Inner projections for two electrons on a sphere around a magnetic monopole

Two electrons on a sphere that is pierced evenly by one flux quantum have H = ½(π₁² + π₂²) + V, with V = 8/r along the chord r, for unit radius. For a radius of 8 bohr the energy is E/64 hartree. The π are kinetic momenta, every Landau level is kept, and there is no Zeeman term. E is the third level with total angular momentum 0, whose states are spatially antisymmetric.

Bounds are rounded outwards (lower ones down, upper ones up). Gaps come from the printed numbers.

Write the state as f(r) times the free state in the lowest Landau level. On f, H = 1/2 + K + V, and means ⟨…⟩ have the weight r³ on [0, 2]. Here Krᵏ = ¼k(k + 4) rᵏ − k(k + 2) rᵏ⁻², so Kr = −3/r + (5/4)r, Kr² = −8 + 3r² and Kr³ = −15r + (21/4)r³. Its levels are 0, 3, 8, 15, 24, … ⟨Krᵏ⟩ = 0 and ⟨r⟩ = 8/5 give ⟨r⁻¹⟩ = 2/3, ⟨r²⟩ = 8/3, ⟨r³⟩ = 32/7, ⟨r⁴⟩ = 8, ⟨r⁵⟩ = 128/9, ⟨r⁶⟩ = 128/5, ⟨r⁷⟩ = 512/11, ⟨r⁸⟩ = 256/3 and ⟨r⁹⟩ = 2048/13.

Schwarz's inequality gives V ≥ |g⟩⟨g|/⟨g²/V⟩ for any g. Choosing g = (K − ε)f makes this weaker repulsion solvable: it lifts as many of K's levels above ε as the quadratic form G = ⟨fg⟩ + ⟨g²/V⟩ has negative directions. Try f = 1 − r² + (5/24)r⁴, with Kf = 8 − 8r² + (5/3)r⁴ and 1/V = r/8:
⟨f²⟩ = ⟨1 − 2r² + (17/12)r⁴ − (5/12)r⁶ + (25/576)r⁸⟩ = 1 − 16/3 + 34/3 − 32/3 + 100/27 = 1/27
⟨rf²⟩ = ⟨r − 2r³ + (17/12)r⁵ − (5/12)r⁷ + (25/576)r⁹⟩ = 8/5 − 64/7 + 544/27 − 640/33 + 800/117 = 6616/135135.
So G = (827/135135)(ε − 8)² − (1/27)(ε − 8), negative from 8.000 to 14.052. Hence E − 1/2 ≥ 14.051.

At ε = 14.99, one of three levels must be lifted:
f = 1 + 1.83r − 3.71r² + 1.31r³
g = −5.49/r + 14.69 − 44.7942r + 44.4829r² − 12.7594r³
⟨fg⟩ ≈ −0.4723
⟨g²/V⟩ ≈ 0.4450.
G ≈ −0.0273 < 0, so E − 1/2 ≥ 14.99. Bazley's projection on 3, 4, 8, 16 and 32 of K's eigenfunctions gives 15.000, 15.373, 15.3983, 15.40173 and 15.402149.

Building f from the first n of 1, r, r², …, with Rayleigh–Ritz in the same, encloses E − 1/2. Gaps are relative to V's shift of this level, about 7.40.
n | lower | upper | gap | time
6 | 15.40175 | 15.40235 | 0.0081% | 20 ms
8 | 15.40220840895 | 15.40220840899 | 5.4×10⁻¹⁰% | 30 ms
So 15.90220840895 ≤ E ≤ 15.90220840899.